When does the tail 1/r³ + 4/r⁴ outside a hard core first bind in the s wave? Pointwise and averaged bounds

Take H = −∇² − g v(r) (ħ = 1, mass ½) in the continuum in three dimensions, with v(r) = 1/r³ + 4/r⁴ outside a hard core at r = 1, where the wavefunction vanishes. Bound states with ℓ = 0 appear at g = g₁, g₂, …. Write the radial function at zero energy as f/r, and bound g₁ by iterating from f₀ = 1 − 1/r². Compare the start 1 − 1/r⁴, and the case of ℓ = 1.

Bounds are rounded outwards (lower ones down, upper ones up), and Temple's parameter ρ is rounded down. Errors and gaps come from the printed numbers.

Let h = Gf be the bounded solution of −h″ = v f with h(1) = 0. G has a positive kernel and eigenvalues 1/gⱼ, so g₁ lies between the extremes of f/Gf for any positive f (Collatz–Wielandt). Put fₙ₊₁ = Gfₙ.

v f₀ = 1/r³ + 4/r⁴ − 1/r⁵ − 4/r⁶
f₁ = 53/60 − 1/(2r) − 2/(3r²) + 1/(12r³) + 1/(5r⁴)
f₀/f₁ has its minimum 1/(53/60) = 60/53 ≈ 1.1321 at r = ∞, and has its maximum, from the slopes, 2/(47/60) = 120/47 ≈ 2.5532 at r = 1. Indeed f₀ − (60/53)f₁ = z(1 − z)(30 + 17z + 12z²)/53 ≥ 0, with z = 1/r.
v f₁ = 53/(60r³) + 91/(30r⁴) − 8/(3r⁵) − 31/(12r⁶) + 8/(15r⁷) + 4/(5r⁸)
f₂ = 15943/25200 − 53/(120r) − 91/(180r²) + 2/(9r³) + 31/(240r⁴) − 4/(225r⁵) − 2/(105r⁶)
f₁/f₂ has its minimum (53/60)/(15943/25200) = 22260/15943 ≈ 1.3962 at r = ∞, and has its maximum, from the slopes, (47/60)/(397/840) = 658/397 ≈ 1.6574 at r = 1. Indeed f₁ − (22260/15943)f₂ = z(1 − z)(111600 + 149100z − 67985z² − 49184z³ − 25440z⁴)/956580 ≥ 0, with z = 1/r.
v f₂ = 15943/(25200r³) + 26321/(12600r⁴) − 409/(180r⁵) − 9/(5r⁶) + 733/(720r⁷) + 449/(900r⁸) − 142/(1575r⁹) − 8/(105r¹⁰)
f₃ = 28331/66150 − 15943/(50400r) − 26321/(75600r²) + 409/(2160r³) + 9/(100r⁴) − 733/(21600r⁵) − 449/(37800r⁶) + 71/(44100r⁷) + 1/(945r⁸)
f₂/f₃ has its minimum (15943/25200)/(28331/66150) = 334803/226648 ≈ 1.4772 at r = ∞, and has its maximum, from the slopes, (397/840)/(23119/75600) = 35730/23119 ≈ 1.5455 at r = 1. Then f₄ is found in the same way, but not written out.

G is symmetric, so aᵢ₊ⱼ = ∫₁^∞ v fᵢ fⱼ dr depends only on i + j, and each aₖ/aₖ₊₁ is a Rayleigh quotient above g₁.
a₀ = 1/2 + 4/3 − 1/2 − 8/5 + 1/6 + 4/7 = 33/70 ≈ 0.4714286
a₁ = 53/120 + 91/90 − 71/80 − 337/300 + 8/15 + 29/60 − 1/15 − 4/45 = 1091/3600 ≈ 0.3030556, a₀/a₁ = 11880/7637 ≈ 1.555585
a₂ = 19853453/99792000 ≈ 0.1989483, a₁/a₂ = 30242520/19853453 ≈ 1.523288
a₃ ≈ 0.1313221, a₂/a₃ ≈ 1.514965
a₄ ≈ 0.08681145, a₃/a₄ ≈ 1.512728

Temple's inequality needs a number ρ ≤ g₂. Here Tr G = ∫₁^∞ r v (1 − 1/r) dr = 7/6 ≈ 1.1667, so g₁ ≤ a₁/a₂ ≤ 1.524 gives g₂ ≥ 1/(7/6 − 1/1.524) ≥ 1.95. Likewise Tr G² = 29/60 ≈ 0.48333 gives g₂ ≥ 4.35. With ρ = 4.35, g₁ ≥ (ρaₖ₊₁ − aₖ)/(ρaₖ₊₂ − aₖ₊₁) if the numerator is positive, and k = 0 gives about 0.846863/0.562370. The row for fₙ gives the extremes of fₙ₋₁/fₙ, and then Temple's lower and Rayleigh's upper bound from the unrounded moments up to a₂ₙ, each pair with its relative gap.

iterate | least ratio | greatest | gap/g₁ | Temple | Rayleigh | gap/g₁
f₁ | 1.13 | 2.56 | 95% | 1.5058 | 1.524 | 1.2%
f₂ | 1.39 | 1.66 | 18% | 1.51153 | 1.51273 | 0.079%
f₃ | 1.477 | 1.546 | 4.6% | 1.511857 | 1.511948 | 0.0060%
f₄ | 1.501 | 1.5206 | 1.3% | 1.5118814 | 1.5118883 | 0.00046%

A validated node count gives 1.51188335 < g₁ < 1.51188336, and g₂ ≈ 5.454. Measured from the middle of that interval, the last step divided the least ratio's error by 3.2 and Rayleigh's by 13. Knowing g₂ ≥ 5.45 would raise Temple's bound at f₂ to 1.511868, and cut its error from 0.023% to 0.0010%.

Starting instead from f₀ = 1 − 1/r⁴:
v f₀ = 1/r³ + 4/r⁴ − 1/r⁷ − 4/r⁸
f₁ = 109/105 − 1/(2r) − 2/(3r²) + 1/(30r⁵) + 2/(21r⁶)
f₀/f₁ has its minimum 1/(109/105) = 105/109 ≈ 0.96330 at r = ∞, and has its maximum, from the slopes, 4/(23/21) = 84/23 ≈ 3.6522 at r = 1. Indeed f₀ − (105/109)f₁ = z(1 − z)(105 + 245z + 245z² + 27z³ + 20z⁴)/218 ≥ 0, with z = 1/r.
v f₁ = 109/(105r³) + 767/(210r⁴) − 8/(3r⁵) − 8/(3r⁶) + 1/(30r⁸) + 8/(35r⁹) + 8/(21r¹⁰)
f₂ = 10351/13230 − 109/(210r) − 767/(1260r²) + 2/(9r³) + 2/(15r⁴) − 1/(1260r⁶) − 1/(245r⁷) − 1/(189r⁸)
f₁/f₂ has its minimum (109/105)/(10351/13230) = 13734/10351 ≈ 1.3268 at r = ∞, and has its maximum, from the slopes, (23/21)/(1157/1890) = 2070/1157 ≈ 1.7891 at r = 1. Indeed f₁ − (13734/10351)f₂ = z(1 − z)(410151 + 716674z + 75754z² − 308798z³ − 236341z⁴ − 27032z⁵ − 15260z⁶)/2173710 ≥ 0, with z = 1/r.
a₀ = 1/2 + 4/3 − 1/3 − 8/7 + 1/10 + 4/11 = 316/385 ≈ 0.8207792
a₁ = 468841/945945 ≈ 0.4956324, a₀/a₁ = 776412/468841 ≈ 1.656024
a₂ ≈ 0.3201780, a₁/a₂ ≈ 1.547990
So a₁/a₂ gives g₁ ≤ 1.548, an error of 2.4% instead of 0.80%, and f₁/f₂ lies between 1.32 and 1.79, a gap of 31% instead of 18%.

For ℓ = 1, the radial function is f/r², −h″ + 2h′/r = v f with h(1) = 0, and aᵢ₊ⱼ = ∫₁^∞ v fᵢ fⱼ dr/r². From f₀ = 1 − 1/r²:
v f₀ = 1/r³ + 4/r⁴ − 1/r⁵ − 4/r⁶
f₁ = 569/1260 − 1/(4r) − 2/(5r²) + 1/(18r³) + 1/(7r⁴)
f₀/f₁ has its minimum 1/(569/1260) = 1260/569 ≈ 2.2144 at r = ∞, and has its maximum, from the slopes, 2/(131/420) = 840/131 ≈ 6.4122 at r = 1. Indeed f₀ − (1260/569)f₁ = 5z(1 − z)(63 + 50z + 36z²)/569 ≥ 0, with z = 1/r.
v f₁ = 569/(1260r³) + 1961/(1260r⁴) − 7/(5r⁵) − 139/(90r⁶) + 23/(63r⁷) + 4/(7r⁸)
f₂ = 11741/75600 − 569/(5040r) − 1961/(12600r²) + 7/(90r³) + 139/(2520r⁴) − 23/(2520r⁵) − 2/(189r⁶)
f₁/f₂ has its minimum (569/1260)/(11741/75600) = 34140/11741 ≈ 2.9078 at r = ∞, and has its maximum, from the slopes, (131/420)/(1999/25200) = 7860/1999 ≈ 3.9320 at r = 1. Indeed f₁ − (34140/11741)f₂ = z(1 − z)(115800 + 193539z − 58846z² − 84781z³ − 45520z⁴)/1479366 ≥ 0, with z = 1/r.
a₀ = 1/4 + 4/5 − 1/3 − 8/7 + 1/8 + 4/9 = 361/2520 ≈ 0.1432540
a₁ = 696347/17463600 ≈ 0.03987420, a₀/a₁ = 2501730/696347 ≈ 3.592648
a₂ ≈ 0.011446729, a₁/a₂ ≈ 3.483458
a₃ ≈ 0.0033198506, a₂/a₃ ≈ 3.447965
a₄ ≈ 0.00096629665, a₃/a₄ ≈ 3.435643
Tr G² = 2587/25200 ≈ 0.10266 and g₁ ≤ a₁/a₂ ≤ 3.484 allow ρ = 7.02. Temple's quotient at f₂ is about 0.0118586/0.00346355, so the moments give 3.4238 ≤ g₁ ≤ 3.4357, while f₁/f₂ lies between 2.90 and 3.94. These gaps are 0.35% and 30% of the node count's g₁ ≈ 3.429.